Is Seidl's plan optimal for two electrons with a softened Coulomb repulsion?

On a continuous line, the unit cells from x = 0 to 8 have constant densities ρ = A 0.45, B 0.3, C 0.3, D 0.45, E 0.25, F 0.15, G 0.05, H 0.05. Pairs at distance d repel with w = 1/√(d² + 49). V is the least mean repulsion of any plan, a joint distribution of the 2 positions with density ρ.

Bounds on V are rounded outwards (lower ones down, upper ones up), and percentages come from the printed numbers. Numbers after “at least” are rounded down, and those after “within” up, as is the constant κ.

With ∫xρ = 5.65 and ∫x²ρ ≈ 22.87, the mean d² of a pair is at most 2(22.87 − 31.92/2) ≈ 13.8, which would need a fixed centre of mass. As w is falling and convex in d², V ≥ 0.126.

The running totals of ρ are 0.45, 0.75, 1.05, 1.5, 1.75, 1.9, 1.95, 2. Seidl's plan puts particles where they reach t and t + 1, for t uniform in (0, 1), moving linearly through
t | positions | repulsion, at the unrounded positions
0 | 0, 2.83 | 0.132
0.05 | 0.11, 3 | 0.132
0.45 | 1, 3.89 | 0.132
0.5 | 1.17, 4 | 0.132
0.75 | 2, 5 | 0.131
0.9 | 2.5, 6 | 0.128
0.95 | 2.67, 7 | 0.121
1 | 2.83, 8 | 0.115
Integrating over t gives V ≤ 0.13058916. The plan would be optimal if w were convex in d, but w is concave below d ≈ 4.95. The tangent at d = 8.91 stays under w down to 0, and using it on that stretch makes w convex and gives V ≥ 0.12389066. The two differ because neighbours come within 2.84.

A plan on cell centres becomes a continuous one, with the same distances, when all particles slide together across their cells. This one gives V ≤ 0.12906:
probability | cells | d | repulsion, rounded
0.2 | AE | 4 | 0.12403
0.15 | AF | 5 | 0.11625
0.05 | AG | 6 | 0.10847
0.05 | AH | 7 | 0.10102
0.25 | BD | 2 | 0.13736
0.05 | BE | 3 | 0.13131
0.05 | CC | 0 | 0.14286
0.2 | CD | 1 | 0.14142

For a lower bound, take any plan and round each coordinate up or down at random, independently and without bias, to a mesh of spacing h. That adds a variance of h²/6 on average, so if w″ ≤ κ the repulsion rises by at most κh²/6 for each pair. Here w″ peaks at d² = 73.5, and κ = 0.000591 suffices. Whatever the plan, each cell's weight goes equally to its ends, giving node occupations m. So for any potential u on the nodes, the rounded plan costs at least the mesh bound, Σmu + min(repulsion − Σu), minimized over all their configurations. For h = 1, with an optimal u rounded:
x = 0, 1, 2, 3, 4, 5, 6, 7, 8: m = 0.225, 0.375, 0.3, 0.375, 0.35, 0.2, 0.1, 0.05, 0.025; u = 0.01908, 0.02686, 0.03292, 0.03435, 0.03029, 0.02301, 0.01523, 0.00745, 0
Rounded down, Σmu is 0.054221 and the minimum is 0.074150, with particles at 2 and 4.

Finer meshes, with upper bounds from sliding plans across cells of side h (the best of which stands for V in gap/V), give
h | nodes | mesh bound | κh²/6, rounded up | V ≥ | V ≤ | gap/V | time
1 | 9 | 0.12837 | 0.00010 | 0.12827 | 0.12906 | 0.61% | 0.01 s
1/2 | 17 | 0.128588 | 0.000025 | 0.128563 | 0.128766 | 0.16% | <0.01 s
1/4 | 33 | 0.128651 | 0.000007 | 0.128644 | 0.128696 | 0.040% | <0.01 s
1/8 | 65 | 0.1286675 | 0.0000016 | 0.1286659 | 0.1286786 | 0.0099% | 0.01 s
1/16 | 129 | 0.1286715 | 0.0000004 | 0.1286711 | 0.1286744 | 0.0026% | 0.03 s
1/32 | 257 | 0.12867256 | 0.00000010 | 0.12867246 | 0.12867326 | 0.00062% | 0.1 s

In the finest mesh plan, particles can coincide, and the centre of mass has variance 0.15, against 1.0 in Seidl's. A particle's mean distance to its nearest neighbour, by its cell, is (uncertified)
cell | A | B | C | D | E | F | G | H
Seidl's plan | 2.89 | 2.91 | 3.55 | 2.89 | 2.92 | 3.25 | 3.92 | 4.75
mesh plan | 4.93 | 2.29 | 0.65 | 1.58 | 3.80 | 5.27 | 5.93 | 6.68

The best of these bounds are 0.12867246 ≤ V ≤ 0.12867326, so Seidl's plan is too high by at least 1.4%. Changing the range in w = 1/√(d² + s), and taking the better of the mesh h = 1/16 and the bounds from Seidl's plan:
s | V ≥ | V ≤ | Seidl's plan | which is
4 | 0.2736 | 0.2737 | 0.2737 | optimal, as the tangent at d = 2.55 leaves w unchanged at all its distances
16 | 0.196188 | 0.196198 | 0.198001 | too high by at least 0.91%
121 | 0.08657 | 0.08658 | 0.08747 | too high by at least 1.0%
441 | 0.046924 | 0.046925 | 0.047102 | too high by at least 0.37%